Building a superpotential for a string-breaking potential for strangeonium, one function at a time

In the continuum in three dimensions, H = −2∇² + V(r), in GeV and GeV⁻¹, for two quarks of mass 0.5, with V(r) = −0.5/r + 2(1 − e^(−0.1r)). Bound the lowest level E with ℓ = 2 and with ℓ = 4 by factorizing H. Errors are relative to the binding energy below V(∞) = 2.

Bounds are rounded outwards (lower ones down, upper ones up). Errors come from the printed numbers, unless stated otherwise; those marked "under" are worst cases, rounded up.

For ℓ = 2 and any φ(r), let A = d/dr − 3/r + φ. On reduced radial functions H = 2A†A + L, where L = V + 2(φ′ + 6φ/r − φ²), so E ≥ inf L (Barta), as A†A ≥ 0. If the solution of Au = 0 has a finite norm and energy, it gives the upper bound ⟨L⟩. Maximizing inf L is a convex problem. Of 27 candidate terms, each step adds the one that does best and can be rounded and proved in interval arithmetic, with near ties going to the shorter formula. A few of the others, picked by rank, are compared with it, using unrounded and uncertified optima. The tables give each step's bounds, L at a few radii, and the time to round and prove the lower bound. Errors are measured from the middle of the node count's interval.

1. Alone, a constant leaves an error of 9.2%. Using 1/(20 + r) instead would make it 1.6 times as large, and using e^(−0.05r) instead would make it 1.7 times as large. With φ = 0.44, L = 4.78/r + 1.6128 − 2e^(−0.1r) ≥ 1.302, tightest at r ≈ 6.9. Here u = r³ exp(−0.44r).
2. Adding r e^(−0.05r) removes 97% of the error. That gain would be 97% as large with r e^(−0.0025r²), 70% with r/√(100 + r²) and under 1% with 1/r. With φ = 0.11 + 0.06273r e^(−0.05r), L = 0.82/r + 1.9758 + 0.87822e^(−0.05r) − 0.0338742r e^(−0.05r) − 2e^(−0.1r) − 0.0078701058r²e^(−0.1r) ≥ 1.3591, tightest at r ≈ 5.5 and 12. Here u = r³ exp(−0.11r + 25.092e^(−0.05r) + 1.2546r e^(−0.05r)).
3. Adding 1/(5 + r) removes 84% of the error. That gain would be 89% as large with r/(25 + r²), 59% with r e^(−0.2r) and under 1% with 1/r. With φ = 0.346 + 0.04036r e^(−0.05r) − 1.5213/(5 + r), L = 3.652/r + 1.760568 + 0.56504e^(−0.05r) − 0.05989424r e^(−0.05r) − 2e^(−0.1r) − 0.0032578592r²e^(−0.1r) − 18.2556/(r(5 + r)) + 2.1054792/(5 + r) + 0.245598672r e^(−0.05r)/(5 + r) − 1.58610738/(5 + r)² ≥ 1.36051, tightest at r ≈ 5.4 and 10.
4. Adding 1/(2 + r) removes 89% of the error. That gain would be 53% as large with 1/r. With φ = 0.53 + 0.02421r e^(−0.05r) − 3.3077/(5 + r) + 0.40087/(2 + r), φ′ = 0.0012105(20 − r)e^(−0.05r) + 3.3077/(5 + r)² − 0.40087/(2 + r)² and L ≥ 1.360757, tightest at r ≈ 3.7, 7.4 and 11.
5. Adding r/(25 + r²) removes 82% of the error. That gain would be 90% as large with e^(−0.5r). With φ = 0.554 + 0.0217r e^(−0.05r) − 3.0946/(5 + r) + 0.22307/(2 + r) − 0.101965r/(25 + r²), φ′ = 0.001085(20 − r)e^(−0.05r) + 3.0946/(5 + r)² − 0.22307/(2 + r)² + 0.101965(5 + r)(r − 5)/(25 + r²)² and L ≥ 1.3607818, tightest at r ≈ 4.1, 7.5 and 12.

A validated node count gives 1.360787097 < E < 1.360787099.
step | lower | error | upper | error | L(3) | L(5.3) | L(7.6) | L(10) | L(20) | time
1 | 1.302 | 9.2% | 1.373 | 1.9% | 1.724 | 1.337 | 1.306 | 1.355 | 1.581 | 10 ms
2 | 1.3591 | 0.26% | 1.360809 | 0.0034% | 1.3834 | 1.3592 | 1.3603 | 1.3597 | 1.3939 | 40 ms
3 | 1.36051 | 0.043% | 1.3607886 | 0.00023% | 1.36325 | 1.36052 | 1.36066 | 1.36052 | 1.3808 | 0.1 s
4 | 1.360757 | 0.0047% | 1.360787141 | 6.7×10⁻⁶% | 1.360921 | 1.360780 | 1.360758 | 1.360762 | 1.36391 | 0.2 s
5 | 1.3607818 | 0.00083% | 1.3607871014 | under 7×10⁻⁷% | 1.3608033 | 1.3607861 | 1.3607818 | 1.3607867 | 1.36230 | 0.3 s

Refitting without one term multiplies the final unrounded error by 84 (a constant), 5100 (r e^(−0.05r)), 76 (1/(5 + r)), 48 (1/(2 + r)) and 5.5 (r/(25 + r²)). At step 5 the dual optimum (uncertified), the lowest-energy distribution that these terms can't rule out, puts probabilities 0.002, 0.171, 0.627 and 0.200 at r ≈ 1.75, 4.20, 7.43 and 12.1. Its ⟨r⟩ ≈ 7.80 and ⟨V⟩ ≈ 0.985 compare with the true 7.79 and 0.984.

For ℓ = 4, L = V + 2(φ′ + 10φ/r − φ²).

1. Alone, a constant leaves an error of 13%. Using 1/(50 + r) instead would make it 1.1 times as large, and using e^(−0.02r) instead would make it 1.2 times as large. With φ = 0.39, L = 7.3/r + 1.6958 − 2e^(−0.1r) ≥ 1.69, tightest at r ≈ 9.9. Here u = r⁵ exp(−0.39r).
2. Adding r e^(−0.05r) removes 97% of the error. That gain would be 99% as large with r/(400 + r²). With φ = 0.084 + 0.0522r e^(−0.05r), L = 1.18/r + 1.985888 + 1.1484e^(−0.05r) − 0.0227592r e^(−0.05r) − 2e^(−0.1r) − 0.00544968r²e^(−0.1r) ≥ 1.7256, tightest at r ≈ 7.3 and 14. Here u = r⁵ exp(−0.084r + 20.88e^(−0.05r) + 1.044r e^(−0.05r)).
3. Adding r e^(−0.0025r²) removes 62% of the error. That gain would be 97% as large with r/√(100 + r²). With φ = 0.087 + 0.059r e^(−0.05r) − 0.00554r e^(−0.0025r²), φ′ = 0.00295(20 − r)e^(−0.05r) + 0.0000277(r² − 200)e^(−0.0025r²) and L ≥ 1.72631, tightest at r ≈ 9.1 and 17.

A validated node count gives 1.72673750 < E < 1.72673751.
step | lower | error | upper | error | L(6) | L(9.2) | L(12) | L(16) | L(20) | time
1 | 1.69 | 13% | 1.7347 | 2.9% | 1.815 | 1.692 | 1.702 | 1.748 | 1.790 | 20 ms
2 | 1.7256 | 0.42% | 1.726800 | 0.023% | 1.7269 | 1.7261 | 1.7258 | 1.7266 | 1.7342 | 40 ms
3 | 1.72631 | 0.16% | 1.7267421 | 0.0017% | 1.73148 | 1.72631 | 1.72659 | 1.72635 | 1.72730 | 0.1 s

At step 3 the dual optimum (uncertified), the lowest-energy distribution that these terms can't rule out, puts probabilities 0.49 and 0.51 at r ≈ 9.17 and 16.0. Its ⟨r⟩ ≈ 12.7 and ⟨V⟩ ≈ 1.36 compare with the true 12.6 and 1.36.

These factorizations alone put the excitation energy between 0.36552 and 0.36597.